Local energies for hard-core bosons on an open chain of five sites

The bonds ⟨ij⟩ are 1–2, 2–3, 3–4, 4–5. N bosons, at most one to a site, have H = Σ [V nᵢnⱼ − t(bᵢ†bⱼ + bⱼ†bᵢ)]. Enclose the lowest eigenvalue E₀ for
  (a) N = 2; t = 1; V = 6
  (b) N = 2; t = 1; V = −1
  (c) N = 2; t = 2 on 1–2, 4–5 and 1 elsewhere; V = −2

Bounds are rounded outwards (lower ones down, upper ones up). Percentages come from the rounded numbers as printed.

(a) No off-diagonal element is positive, so by Perron–Frobenius some ground state is nonnegative and has every symmetry. Up to the site permutation (1 5)(2 4), the amplitudes (with their weights) are ψ₁ on 11000 (2), ψ₂ on 10100 (2), ψ₃ on 10010 (2), ψ₄ on 10001 (1), ψ₅ on 01100 (2), ψ₆ on 01010 (1). The weight w counts the configurations that share an amplitude. H is symmetric for the squared norm Σ wψ², and ⟨H⟩ = Σ wψ(Hψ)/Σ wψ². On the amplitudes, H acts as
  (Hψ)₁ = 6ψ₁ − ψ₂
  (Hψ)₂ = −ψ₁ − ψ₃ − ψ₅
  (Hψ)₃ = −ψ₂ − ψ₄ − ψ₆
  (Hψ)₄ = −2ψ₃
  (Hψ)₅ = −ψ₂ + 6ψ₅ − ψ₆
  (Hψ)₆ = −2ψ₃ − 2ψ₅
The row sums are 5, −3, −3, −2, 4, −4, so E₀ ≥ −4 (Gershgorin).

For any positive ψ, the lowest level is a weighted average of the entry-by-entry ratios Hψ/ψ, as the overlap of ψ with that nonnegative ground state shows. So the least ratio is a lower bound (Barta), while ⟨H⟩ is an upper bound. ψ = (1, 3, 5, 4, 1, 5) gives Hψ = (3, −7, −12, −10, −2, −12), with ratios of about 3, −2.33, −2.4, −2.5, −2, −2.4. The least gives E₀ ≥ −5/2 = −2.5, and ⟨H⟩ = (6 − 42 − 120 − 40 − 4 − 60)/(2 + 18 + 50 + 16 + 2 + 25) = −260/113 ≤ −2.3008.

ψ = (1, 8, 15, 13, 3, 15) gives Hψ = (−2, −19, −36, −30, −5, −36), with ratios of about −2, −2.375, −2.4, −2.31, −1.67, −2.4. The least gives E₀ ≥ −12/5 = −2.4, and ⟨H⟩ = (−4 − 304 − 1080 − 390 − 30 − 540)/(2 + 128 + 450 + 169 + 18 + 225) = −587/248 ≤ −2.3669.

ψ = (5, 40, 76, 64, 14, 76) gives Hψ = (−10, −95, −180, −152, −32, −180), with ratios of about −2, −2.375, −2.37, −2.375, −2.29, −2.37. The least gives E₀ ≥ −19/8 = −2.375, and ⟨H⟩ = (−100 − 7600 − 27360 − 9728 − 896 − 13680)/(50 + 3200 + 11552 + 4096 + 392 + 5776) ≤ −2.3683.

Hence −2.375 ≤ E₀ ≤ −2.3683, a gap of 0.28% of the trial energy's depth below the best unsymmetrized configuration (at 0). Numerically (uncertified) E₀ ≈ −2.36836, so the lower bound has over 99% of the slack.

(b) Now
  (Hψ)₁ = −ψ₁ − ψ₂
  (Hψ)₂ = −ψ₁ − ψ₃ − ψ₅
  (Hψ)₃ = −ψ₂ − ψ₄ − ψ₆
  (Hψ)₄ = −2ψ₃
  (Hψ)₅ = −ψ₂ − ψ₅ − ψ₆
  (Hψ)₆ = −2ψ₃ − 2ψ₅
The row sums are −2, −3, −3, −2, −3, −4, so E₀ ≥ −4.

ψ = (2, 4, 4, 3, 4, 5) gives Hψ = (−6, −10, −12, −8, −13, −16), with ratios of about −3, −2.5, −3, −2.67, −3.25, −3.2. The least gives E₀ ≥ −13/4 = −3.25, and ⟨H⟩ = (−24 − 80 − 96 − 24 − 104 − 80)/(8 + 32 + 32 + 9 + 32 + 25) = −68/23 ≤ −2.9565.

ψ = (3, 6, 7, 5, 8, 10) gives Hψ = (−9, −18, −21, −14, −24, −30), with ratios −3, −3, −3, −2.8, −3, −3. The least gives E₀ ≥ −3, and ⟨H⟩ = (−54 − 216 − 294 − 70 − 384 − 300)/(18 + 72 + 98 + 25 + 128 + 100) = −1318/441 ≤ −2.9886.

Hence −3 ≤ E₀ ≤ −2.9886, a gap of 0.57% of the trial energy's depth below the best unsymmetrized configuration (at −1). Numerically E₀ ≈ −2.9895, so the lower bound has 92% of the slack.

(c) Now
  (Hψ)₁ = −2ψ₁ − ψ₂
  (Hψ)₂ = −ψ₁ − ψ₃ − 2ψ₅
  (Hψ)₃ = −ψ₂ − 2ψ₄ − 2ψ₆
  (Hψ)₄ = −4ψ₃
  (Hψ)₅ = −2ψ₂ − 2ψ₅ − ψ₆
  (Hψ)₆ = −4ψ₃ − 2ψ₅
The row sums are −3, −4, −5, −4, −5, −6, so E₀ ≥ −6.

ψ = (1, 3, 5, 4, 4, 6) gives Hψ = (−5, −14, −23, −20, −20, −28), with ratios of about −5, −4.67, −4.6, −5, −5, −4.67. The least gives E₀ ≥ −5, and ⟨H⟩ = (−10 − 84 − 230 − 80 − 160 − 168)/(2 + 18 + 50 + 16 + 32 + 36) = −366/77 ≤ −4.7532.

ψ = (3, 8, 12, 10, 11, 15) gives Hψ = (−14, −37, −58, −48, −53, −70), with ratios of about −4.67, −4.625, −4.83, −4.8, −4.82, −4.67. The least gives E₀ ≥ −29/6 ≥ −4.8334, and ⟨H⟩ = (−84 − 592 − 1392 − 480 − 1166 − 1050)/(18 + 128 + 288 + 100 + 242 + 225) = −4764/1001 ≤ −4.7592.

ψ = (15, 41, 64, 54, 58, 78) gives Hψ = (−71, −195, −305, −256, −276, −372), with ratios of about −4.73, −4.76, −4.77, −4.74, −4.76, −4.77. The least gives E₀ ≥ −62/13 ≥ −4.7693, and ⟨H⟩ = (−2130 − 15990 − 39040 − 13824 − 32016 − 29016)/(450 + 3362 + 8192 + 2916 + 6728 + 6084) ≤ −4.7604.

Hence −4.7693 ≤ E₀ ≤ −4.7604, a gap of 0.32% of the trial energy's depth below the best unsymmetrized configuration (at −2). Numerically E₀ ≈ −4.76044, so the lower bound has over 99% of the slack.